Be₂⁷⁺ at a bond length of 10, lowest δu state: from a local energy fitted at a few configurations to a proof

An electron moves around two fixed nuclei on the z axis: A, of charge 4, at z = −5, and B, of charge 4, at z = 5. Its distances are a from A and b from B. E is the lowest level with angular momentum 2 about the z axis that is odd in z. In atomic units, without the constant Coulomb energy between A and B,
  H = −∇²/2 + V, with V = −4/a − 4/b.
A large variational calculation gives E ≈ −1.283437 (computed), and the continuum for this symmetry starts at 0. The task is to prove a lower bound without a basis set.

The configurations are |a − b| ≤ 10 ≤ a + b. Let c = (a² + b² − 100)/(2ab), the cosine of the angle between the directions to A and B. Also z = (a² − b²)/20. The lowest state is unique and has no nodes beyond those that its symmetry forces, so it is χ times a function of a and b that is symmetric in a and b, where χ = (x + iy)²z. As ∇²χ = 0, ∇²(χf) = χΔf, where Δf = ∇²f + 2∇χ·∇f/χ. Then
  |∇a|² = 1, |∇b|² = 1, ∇a·∇b = c, Δa = 10/(az) + 8/a, Δb = 8/b − 10/(bz).

The local energy of φ = χ exp(−S) is
  W = Hφ/φ = V + ΔS/2 − |∇S|²/2.
For any state ψ of this form, integration by parts gives ⟨ψ|H − W|ψ⟩ = ∫|∇ψ − ψ∇φ/φ|²/2 ≥ 0, so E ≥ inf W (Barta's inequality). Here S must be finite inside the region. It may have cusps, but no kink across a surface, which would add a delta function to W. It is easy to choose the coefficients that maximize the lowest W on a sample of configurations, but that proves nothing, since the optimum tends to push W down wherever it is not sampled. So minimize W numerically to find a counterexample, a simple configuration where W is lower, add it to the sample, and optimize again. The coefficients are rounded one at a time, optimizing the rest again. Rounding can lower W a little. The final bound is a round number just below inf W, and its gap to E comes from the printed numbers. Where W can diverge, the constraint is that its leading coefficient is not negative. Limits are for ε → 0⁺.

Take S = α(a + b) + β(ln(5 + a) + ln(5 + b)) + γ ln(100 + a² + b²), for which
  ∂S/∂a = α + 2γa/(100 + a² + b²) + β/(5 + a),
  ∂S/∂b = α + 2γb/(100 + a² + b²) + β/(5 + b),
  ΔS = 10α/(az) − 10α/(bz) + 8α/a + 8α/b + 36γ/(100 + a² + b²) − 4γa²/(100 + a² + b²)² − 4γb²/(100 + a² + b²)² − 8γabc/(100 + a² + b²)² + 10β/(az(5 + a)) + 8β/(a(5 + a)) − β/(5 + a)² − 10β/(bz(5 + b)) + 8β/(b(5 + b)) − β/(5 + b)².
The last two terms of S were picked by scanning about 15 simple ones, with constants sized from the variational wave function. That scan already optimized S over all configurations, and proved E ≥ −1.367 with
  S = 0.72(a + b) + 5(ln(5 + a) + ln(5 + b)) − 8 ln(100 + a² + b²).
Here the coefficients are found again from a sample, and the known optimum's gap to E sets how finely to round, and when to stop.

Begin with a sample of typical configurations, drawn at random from the variational wave function and moved to the nearest points of a coarse grid:
  a = 12, b = 4 (on the side of B): W ≈ −1.3333 + 1.2031α + 0.10494β + 0.062722γ − (1.2748α + 0.10831β + 0.078446γ)² − (0.01601β − 0.018842γ)²
  a = 10.5, b = 3.5 (on the side of B): W ≈ −1.5238 + 1.3294α + 0.122β + 0.075041γ − (1.1429α + 0.10409β + 0.07191γ)² − (0.022129β − 0.026207γ)²
  a = 9.5, b = 2.5 (on the side of B): W ≈ −2.0211 + 1.6702α + 0.17625β + 0.086786γ − (0.96245α + 0.097352β + 0.058776γ)² − (0.033349β − 0.036913γ)²
  a = 10, b = 2 (on the side of B): W ≈ −2.4 + 1.9833α + 0.23249β + 0.083045γ − (1.0488α + 0.10988β + 0.061695γ)² − (0.03614β − 0.037203γ)²

Round 1. The best coefficients for the sample are about γ = −26, β = −15 and α = 3.71, and the lowest W in it is then −1.277. That is above the computed E, so W must be lower somewhere else.
A counterexample is a = 10 + ε, b = ε (at B), where
  εW → 3α + 3β/5 − 4.
With these coefficients that is −1.9, so W → −∞. Add it to the sample.

Round 2. The best coefficients for the sample are about γ = −16, β = −3.8 and α = 2.1, and the lowest W in it is then −1.293.
A counterexample is a = 1/ε + 10, b = 1/ε (far away, on the axis, on the side of B), where
  W → −2α².
With these coefficients that is −8.82. Add it to the sample.

Round 3. The best coefficients for the sample are about γ = −6.8, β = 4.4 and α = 0.81, and the lowest W in it is then −1.339.
A counterexample is a = 12, b = 2 (on the axis, on the side of B), where
  W ≈ −2.3333 + 2.0357α + 0.24587β + 0.066207γ − (1.4142α + 0.14261β + 0.079835γ)².
With these coefficients that is −1.566. Add it to the sample.

Round 4. The best coefficients for the sample are about γ = −8.9, β = 4.7 and α = 0.82, and the lowest W in it is then −1.356.
A counterexample is a = 8.3, b = 2.3 (on the side of B), where
  W ≈ −2.221 + 1.727α + 0.1829β + 0.1002γ − (0.569α + 0.06036β + 0.03463γ)² − (0.04001β − 0.0446γ)².
With these coefficients that is −1.375. Add it to the sample.

Round 5. The best coefficients for the sample are about γ = −8, β = 5.7 and α = 0.674, and the lowest W in it is then −1.361.
No configuration is much lower now. With S = 0.674(a + b) + 5.7(ln(5 + a) + ln(5 + b)) − 8 ln(100 + a² + b²), the inequality W ≥ −1.37, with its denominators cleared, was verified rigorously for all configurations by Bernstein subdivision. That proves E ≥ −1.37, which leaves a gap of 0.087 to the computed E. This bound is worse than the −1.367 that the scan had already proved. Without rounding, the lowest W in the sample could reach −1.361 (computed). So no coefficients can give more than about that, and the rest of the gap needs more terms.